Certified correlations of a spin-½ Heisenberg strip with two sites, one triangle and two squares per cell

Each cell n ∈ ℤ has spins aₙ and bₙ of length ½ (ħ = 1), and

H = Σₙ [aₙ·aₙ₊₁ + 0.5 (aₙ·bₙ₊₁ + bₙ·aₙ₊₂) + aₙ·aₙ₊₂].

Bound the mean of O = bₙ·aₙ₊₁, averaged over n, in every ground state, and then other correlations.

Bounds are rounded outwards (lower ones down, upper ones up). Widths come from the printed bounds.

The spectrum of O runs from −0.75 to 0.25. A matrix-product state of bond dimension χ = 48 has energy at most U = −0.7214 per cell. A ground state of H is a trial state for H + tΣₙO, so if that operator's energy is at least L(t), then t⟨O⟩ ≥ L(t) − U.

For t = 1, that operator is the sum of the translates of

K = 0.25 a₁·a₂ + 0.75 a₂·a₃ + 0.5 a₁·b₂ + 0.5 b₁·a₃ + a₁·a₃ + 0.25 b₁·a₂ + 0.75 b₂·a₃.

The sectors of K begin at −1 for total spin ½, −0.907 for 3/2 and 1 for 5/2. So ⟨O⟩ ≥ (−1 + 0.7214)/1 ≥ −0.279.

Averaged over translations, any state's density matrix on the consecutive sites a₁, b₁, a₂, b₂, a₃, b₃, a₄, b₄, a₅, b₅ (written a₁…b₅) has equal marginals on its first and last eight spins. Minimizing the energy over all such matrices, at round values of t picked with hindsight from the optimization below, gives:

t | L(t) | ⟨O⟩
−5 | −1.910 | ≤ 0.238
−2 | −1.181 | ≤ 0.230
−1 | −0.955 | ≤ 0.234
0.2 | −0.7439 | ≥ −0.113
0.5 | −0.723 | ≥ −0.004
1 | −0.829 | ≥ −0.108

With t optimized for each side, and shown rounded, the interval closes as follows. Each row rests on separate certificates, which are not printed. At infinite t, H drops out, which leaves a bound on O alone, such as an end of its spectrum. Widths are fractions of the operator's spectral range.

best cluster tried of each length, by L(0) | L(0) | best t (lower, upper) | ⟨O⟩ | width | time
a₁…a₃ | −1.018 | 1.028, −∞ | −0.279 to 0.25 | 53% | 0.06 s
a₁…b₃ | −1.018 | 1.028, −∞ | −0.279 to 0.25 | 53% | 0.09 s
a₁…a₄ | −0.906 | 0.877, −∞ | −0.168 to 0.25 | 42% | 0.1 s
a₁…b₄ | −0.859 | 0.796, −∞ | −0.146 to 0.25 | 40% | 0.2 s
a₁…a₅ | −0.775 | 0.576, −1.7 | −0.007 to 0.233 | 24% | 0.3 s
a₁…b₅ | −0.770 | 0.55, −1.58 | −0.001 to 0.229 | 23% | 1 s

Without any U, a₁…b₅ allows −0.75 to 0.25; with U = −0.49999 (χ = 1), −0.305 to 0.25; with U = −0.587 (χ = 2), −0.197 to 0.25; with U = −0.668 (χ = 4), −0.086 to 0.249; with U = −0.699 (χ = 8), −0.039 to 0.241.

The same method bounds other means. The last two columns, from the density matrix that gives L(0) and from the trial state, are uncertified.

operator | spectral range | proved on a₁…b₅ | width | at L(0) | trial state
aₙ·aₙ₊₁ | 1 | −0.239 to −0.032 | 21% | −0.135 | −0.129
aₙ·bₙ₊₁ | 1 | −0.571 to −0.150 | 42% | −0.375 | −0.339
bₙ·aₙ₊₂ | 1 | −0.568 to −0.147 | 42% | −0.374 | −0.348
aₙ·aₙ₊₂ | 1 | −0.413 to −0.093 | 32% | −0.260 | −0.249
aₙ·bₙ | 1 | −0.003 to 0.227 | 23% | 0.139 | 0.136
bₙ·aₙ₊₁ | 1 | −0.001 to 0.229 | 23% | 0.141 | 0.135
bₙ·bₙ₊₁ | 1 | −0.263 to 0.042 | 31% | −0.132 | −0.112
bₙ·bₙ₊₂ | 1 | −0.420 to −0.009 | 41% | −0.257 | −0.205
aₙ·bₙ₊₂ | 1 | −0.193 to 0.209 | 40% | 0.046 | 0.029

The signs of ⟨aₙ·bₙ⟩, ⟨bₙ·aₙ₊₁⟩, ⟨bₙ·bₙ₊₁⟩ and ⟨aₙ·bₙ₊₂⟩ stay open.